Cutting a C₂₄H₁₆ hydrocarbon with five hexagons into fragments: lower bounds in the Hubbard model

The molecule is C₂₄H₁₆, with the SMILES C=C1C=CC2=CC3=CC=CC=C3C3=CC=C(C4=CC=CC=C4)C1=C23. Its 24 carbons, numbered in that order, have one π orbital each, and the 28 bonds are 1–2–…–22, 23–24, 2–23, 5–24, 7–12, 13–24, 16–23 and 17–22. The Hamiltonian is H = −Σ tᵢⱼhᵢⱼ + U Σ nᵢ↑nᵢ↓, where hᵢⱼ = Σσ (c†ᵢσ cⱼσ + h.c.) hops along a bond. The hopping tᵢⱼ is 1.1 on 1–2 and 3–4, 0.9 on 2–3, 2–23, 4–5 and 16–17, and 1 on the other bonds, with U = 2.

We bound E₀, the lowest energy of this finite lattice model with 24 π electrons, using interacting pieces of at most six atoms.

Bounds are rounded outwards (lower ones down, upper ones up), unless marked “about”. Gaps and percentages come from the printed numbers.

From above, the best determinant found, which breaks spin symmetry with |n↑ − n↓| up to 0.37, gives −21.262 and a matrix-product state of bond dimension 300 gives E₀ ≤ −22.837, with a hopping energy of −31.6. For a lower bound, put xᵢ = nᵢ − 1 and qᵢ = xᵢ²/2. Since Σxᵢ = 0, the on-site terms equal 2Σqᵢ. If H is cut into pieces, E₀ is at least the sum of their lowest eigenvalues, each taken over all electron numbers N and spins S (Anderson's bound).

Start with the bonds. Each term is shared equally among those of the 28 pieces that contain it. Like pieces share a row.

piece | how many | N, S | energy ≥
−1.1h₁₂ + 2q₁ + (2/3)q₂ | 1 | 2, 0 | −1.6322
−0.9h₂₃ + (2/3)q₂ + q₃ | 2 | 2, 0 | −1.4310
−0.9h₂,₂₃ + (2/3)(q₂ + q₂₃) | 2 | 2, 0 | −1.4973
−1.1h₃₄ + q₃ + q₄ | 1 | 2, 0 | −1.7562
−h₅₆ + (2/3)q₅ + q₆ | 8 | 2, 0 | −1.6263
−h₅,₂₄ + (2/3)(q₅ + q₂₄) | 6 | 2, 0 | −1.6943
−h₈₉ + q₈ + q₉ | 8 | 2, 0 | −1.5616

So E₀ ≥ −1.6322 − 2×1.4310 − 2×1.4973 − 1.7562 − 8×1.6263 − 6×1.6943 − 8×1.5616 = −44.9140. The pieces' ground states disagree: ⟨q₂⟩ is 0.177 in {1, 2} but 0.204 in {2, 23} (the symmetry-averaged trial state has 0.183). Moving a little of a term to the piece where it contributes the higher energy raises the sum.

The next table tunes the shares, then adds a free-electron piece that spans the whole graph (its minimum is −Σ|one-electron levels|), and then lets overlapping pieces trade terms Sᵢ·Sⱼ, xᵢxⱼ and longer hops that cancel in the sum. A piece that lies inside a larger one is dropped. A linking piece is a bond that those rings miss, with its neighbours if that makes at most six.

pieces | how many | atoms in each | equal | tuned | free piece | trades | gap/hopping energy | seconds
bonds | 28 | 2 | −44.92 | −44.89 | −30.23 | −30.23 | 23% | 5.3
stars (an atom and its neighbours) | 23 | 3–4 | −27.87 | −25.75 | −25.63 | −25.57 | 8.6% | 9.2
connected triples | 41 | 3 | −30.93 | −29.19 | −26.81 | −26.72 | 12% | 16
hexagons with linking pieces | 7 | 4–6 | −26.72 | −26.11 | −25.07 | −24.83 | 6.3% | 26
connected sets of four | 70 | 4 | −31.29 | −25.49 | −25.37 | −24.54 | 5.4% | 100
bonds with all their neighbours | 27 | 4–6 | −28.03 | −25.26 | −25.12 | −23.83 | 3.1% | 100

For the bonds with all their neighbours, the three steps remove 53%, 3% and 25% of the equal shares' gap. The connected sets of four end above the hexagons with linking pieces, although the latter have up to six atoms. Without the free piece, the tuned bonds do worse than simply dropping U, which gives about −33.25.

Here is a whole certificate on the hexagons with linking pieces, with the shares from the column “free piece” rounded. A piece's slack is its mean in the trial state less its bound.

piece | copies | N, S | energy ≥ | slack
−h₁₂ − 0.5h₂₃ − 0.6h₂,₂₃ + 2q₁ + 2.1q₂ − 0.1q₃ + 0.2q₂₃ | 1 | 3, 1/2 or 5, 1/2 | −1.755 | 0.115
−0.3(h₂₃ + h₅,₂₄) − 1.1h₃₄ − 0.6h₄₅ − 0.1h₂₃,₂₄ − 0.1q₂ + 2.1q₃ + 2q₄ + 1.1q₅ + 0.8q₂₄ | 1 | 6, 0 | −2.091 | 0.322
−0.5(h₅₆ + h₆₇) − 0.1(h₅,₂₄ + h₁₂,₁₃) − 0.2h₇,₁₂ + 0.9(q₅ + q₇) + 2q₆ + 0.6q₁₂ + 0.1q₁₃ + 0.2q₂₄ | 1 | 6, 0 | −1.000 | 0.324
−0.6h₇₈ − 0.2h₇,₁₂ − (h₈₉ + h₉,₁₀) − 0.9h₁₀,₁₁ − 0.5h₁₁,₁₂ + 1.1q₇ + 2(q₈ + q₉ + q₁₀ + q₁₁) + 1.4q₁₂ | 1 | 6, 0 | −3.468 | 0.266
−0.6h₁₃,₁₄ − 0.3(h₁₃,₂₄ + h₁₆,₂₃ + h₂₃,₂₄) − 0.8h₁₄,₁₅ − 0.5h₁₅,₁₆ + 1.9q₁₃ + 2q₁₄ + 2.1q₁₅ + 0.3q₁₆ + 1.3q₂₃ + q₂₄ | 1 | 6, 0 | −2.079 | 0.405
−0.3(h₁₅,₁₆ + h₁₆,₂₃) − 0.7h₁₆,₁₇ − 0.5(h₁₇,₁₈ + h₁₇,₂₂) − 0.1q₁₅ + 1.7q₁₆ + 1.8q₁₇ + 0.5q₂₃ | 1 | tie, 5 to 7 electrons | −1.864 | 0.261
−0.4(h₁₇,₁₈ + h₁₇,₂₂) − (h₁₈,₁₉ + h₁₉,₂₀ + h₂₀,₂₁ + h₂₁,₂₂) + 0.2q₁₇ + 2(q₁₈ + q₁₉ + q₂₀ + q₂₁ + q₂₂) | 1 | 6, 0 | −4.265 | 0.097
−0.1(h₁₂ + h₂₃ + h₁₀,₁₁ + h₁₇,₁₈ + h₁₇,₂₂) − 0.3(h₂,₂₃ + h₄₅) − 0.5(h₅₆ + h₆₇ + h₁₁,₁₂) − 0.6(h₅,₂₄ + h₇,₁₂ + h₂₃,₂₄) − 0.4(h₇₈ + h₁₃,₁₄ + h₁₆,₂₃) − 0.9h₁₂,₁₃ − 0.7h₁₃,₂₄ − 0.2(h₁₄,₁₅ + h₁₅,₁₆ + h₁₆,₁₇) | 1 | free | −8.645 | 0.540

So E₀ ≥ −1.755 − 2.091 − 1.000 − 3.468 − 2.079 − 1.864 − 4.265 − 8.645 = −25.167. The slacks add up to 2.330, which is this certificate's gap, and 23% of that lies in the free piece. The best entry in the table of all the cuts gives −23.83 ≤ E₀ ≤ −22.837.